The saturation field of the spin-½ Heisenberg three-leg ladder

Each cell n ∈ ℤ has spins aₙ, bₙ and cₙ of length ½ (ħ = 1), and

H = H₀ − h Sᶻ_total, with H₀ = Σₙ [−aₙ·aₙ₊₁ − bₙ·bₙ₊₁ − cₙ·cₙ₊₁ + 0.75 (aₙ·bₙ + bₙ·cₙ)].

Bracket h_sat, the least h at which the polarized state is a ground state.

Upper bounds are rounded up, after adding a tiny safety margin.

The polarized state has ⟨H₀⟩ = −3 × 1/4 + 2 × 0.75 × 1/4 = −0.375 per cell. A magnon (one spin lowered by a step) of momentum k costs an eigenvalue of h + T, where the Hermitian matrix T has

T_aa = 0.625 − cos k, T_bb = 0.25 − cos k, T_cc = 0.625 − cos k, T_ab = 0.375, T_ac = 0, T_bc = 0.375.

With u = cos k, det(h + T) = (h − u + 1)(h − u + 0.625)(h − u − 0.125). This is h(h − 1.125)(h − 0.375) at k = 0 and (h + 2)(h + 0.875)(h + 1.625) at k = π. Over all k, the largest root in h occurs at k = 0. Below it a magnon lowers the energy, so h_sat ≥ h₁ = 1.125, where det(h + T) = −(u − 1)(u − 1.75)(u − 2.125).

For each spin let ν = ½ − Sᶻ and β = S⁺. Then, summing the quadratic form over sites, H = const + β†(h + T)β + V, with

V = Σₙ [−ν(aₙ)ν(aₙ₊₁) − ν(bₙ)ν(bₙ₊₁) − ν(cₙ)ν(cₙ₊₁) + 0.75 [ν(aₙ)ν(bₙ) + ν(bₙ)ν(cₙ)]].

At h = 1.125, with |A|² = A†A, β†(h + T)β = Σₙ [(1/2) |a⁺ₙ − a⁺ₙ₊₁|² + (1/2) |b⁺ₙ − b⁺ₙ₊₁|² + (1/2) |c⁺ₙ − c⁺ₙ₊₁|² + (3/16) |2a⁺ₙ + b⁺ₙ|² + (3/16) |b⁺ₙ + 2c⁺ₙ|²]. Magnons attract through ν(aₙ)ν(aₙ₊₁), ν(bₙ)ν(bₙ₊₁) and ν(cₙ)ν(cₙ₊₁), so h₁ might not suffice.

From above, H is the sum of the translates of

K = −a₁·a₂ − b₁·b₂ − c₁·c₂ + (3/8) (a₁·b₁ + a₂·b₂ + b₁·c₁ + b₂·c₂) − h[(1/2) (aᶻ₁ + aᶻ₂ + bᶻ₁ + bᶻ₂ + cᶻ₁ + cᶻ₂)],

whose polarized state lies below all its states with 1, 2, 3 and 4 magnons beyond h ≈ 1.12500, 0.984, 0.656 and 0.492 respectively (no larger number needs more than the highest of these), so h_sat ≤ 1.12501.

So 1.125 ≤ h_sat ≤ 1.12501, which is within 0.00001 of h₁.

With coupling g on aₙ·bₙ + bₙ·cₙ, the cluster a₁…b₃ confirms each h₁ as h_sat to 0.00001:

g | h₁ | reached at
0.375 | 0.5625 | k = 0
1.125 | 1.6875 | k = 0
1.5 | 2.25 | k = 0
2.25 | 3.375 | k = 0
3 | 4.5 | k = 0